Stability against breakup of charges (+3, +3, −4, −2) of masses (10, 5, 2, 1) in a plane

Four point charges move in a continuous plane, with H = Σ pᵢ²/2mᵢ + Σᵢ<ⱼ qᵢqⱼ/rᵢⱼ and ħ = 1. Particles 1 to 4 have charges +3, +3, −4, −2 and masses 10, 5, 2, 1. E is the bottom of the spectrum, at zero total momentum. Labels such as 13 name groups of particles. Is there a bound state, and by how much?

All bounds are rounded outwards (lower ones down, upper ones up). Percentages come from the printed numbers and, except the first trial function's, are rounded down.

By the HVZ theorem the continuum starts at the lowest breakup into two fragments. A trial energy proves binding only against lower bounds on those. A fragment with no attraction counts as 0, and a pair with attraction −g/r and ν = 1/mᵢ + 1/mⱼ has −2g²/ν. Triples are bounded below by a verified local energy (Barta) or by their pairs. Upper bounds come from Gaussians or from their own breakups. Rounded outwards:
13: g = 12, ν = 0.6, energy −480
14: g = 6, ν = 1.1, energy [−65.46, −65.45]
23: g = 12, ν = 0.7, energy [−411.43, −411.42]
24: g = 6, ν = 1.2, energy −60
123: [−606.25, −602.49], at least 25% below its pair 13
124: [−65.56, −65.45], not shown to be below its pair 14
134: [−480.81, −480.00], not shown to be below its pair 13
234: [−412.17, −411.42], not shown to be below its pair 23

The breakups are:
fragments | their charges | energy
123 + 4 | +2, −2 | [−606.25, −602.49]
13 + 24 | −1, +1 | −540
134 + 2 | −3, +3 | [−480.81, −480.00]
14 + 23 | +1, −1 | [−476.89, −476.87]
234 + 1 | −3, +3 | [−412.17, −411.42]
124 + 3 | +4, −4 | [−65.56, −65.45]
12 + 34 | +6, −6 | 0
The lowest is 123 + 4. If the lowest breakup has oppositely charged fragments, their 1/r tail binds them. Here every breakup is of that type. So the system is bound whatever a trial function gives.

A first trial function is exp(−Σ aᵢⱼrᵢⱼ²), with a₁₃ = 620, a₁₄ = 4.7, a₂₃ = 20, a₂₄ = 31 and the rest zero. Its kinetic energy is Σaν ≈ (620 × 0.6 + 4.7 × 1.1 + 20 × 0.7 + 31 × 1.2) ≈ 428. Each ⟨1/r⟩ is √(2π/Ω), where Ω is the pair's resistance in a network of conductances aᵢⱼ: Ω₁₂ = 0.04263, Ω₁₃ = 0.001604, Ω₁₄ = 0.06016, Ω₂₃ = 0.04157, Ω₂₄ = 0.02875, Ω₃₄ = 0.05945. The potential energy is 9 × 12.14 − 12 × 62.59 − 6 × 10.22 − 12 × 12.29 − 6 × 14.78 + 8 × 10.28 ≈ −857. The total, about −429, is 29% short of −606.25.

Sums of such Gaussians, with every aᵢⱼ locally optimized as a random search adds terms, under a growing cap on their widths, give in ball arithmetic the upper bounds U. Margins are relative, and rounded down.
Gaussians | U | margin below −606.25 | below −602.49 (no proof) | seconds
1 | −439 | −27.6% | −27.2% | 0.02
3 | −563 | −7.14% | −6.56% | 0.08
8 | −619 | 2.10% | 2.74% | 0.3
20 | −633.21 | 4.44% | 5.09% | 1.0
60 | −637.58 | 5.16% | 5.82% | 2.8
200 | −638.06 | 5.24% | 5.90% | 11

U first passes −606.25 with eight Gaussians. The system is bound, by at least 31.8. A separate splitting of H into triples gives E ≥ −678.8, so the binding energy is at most 76.4.

In the last trial state (⟨1/r⟩ is rounded so as to raise the energy, and ⟨r⟩ is uncertified):
pairs | qᵢqⱼ | ⟨1/r⟩ | ⟨r⟩ | ⟨r⟩ of the pair alone
12 | +9 | 31.110 | 0.0468 | –
13 | −12 | 69.903 | 0.0296 | 0.0250
14 | −6 | 15.804 | 0.123 | 0.0917
23 | −12 | 53.119 | 0.0391 | 0.0292
24 | −6 | 16.213 | 0.122 | 0.100
34 | +8 | 14.034 | 0.126 | –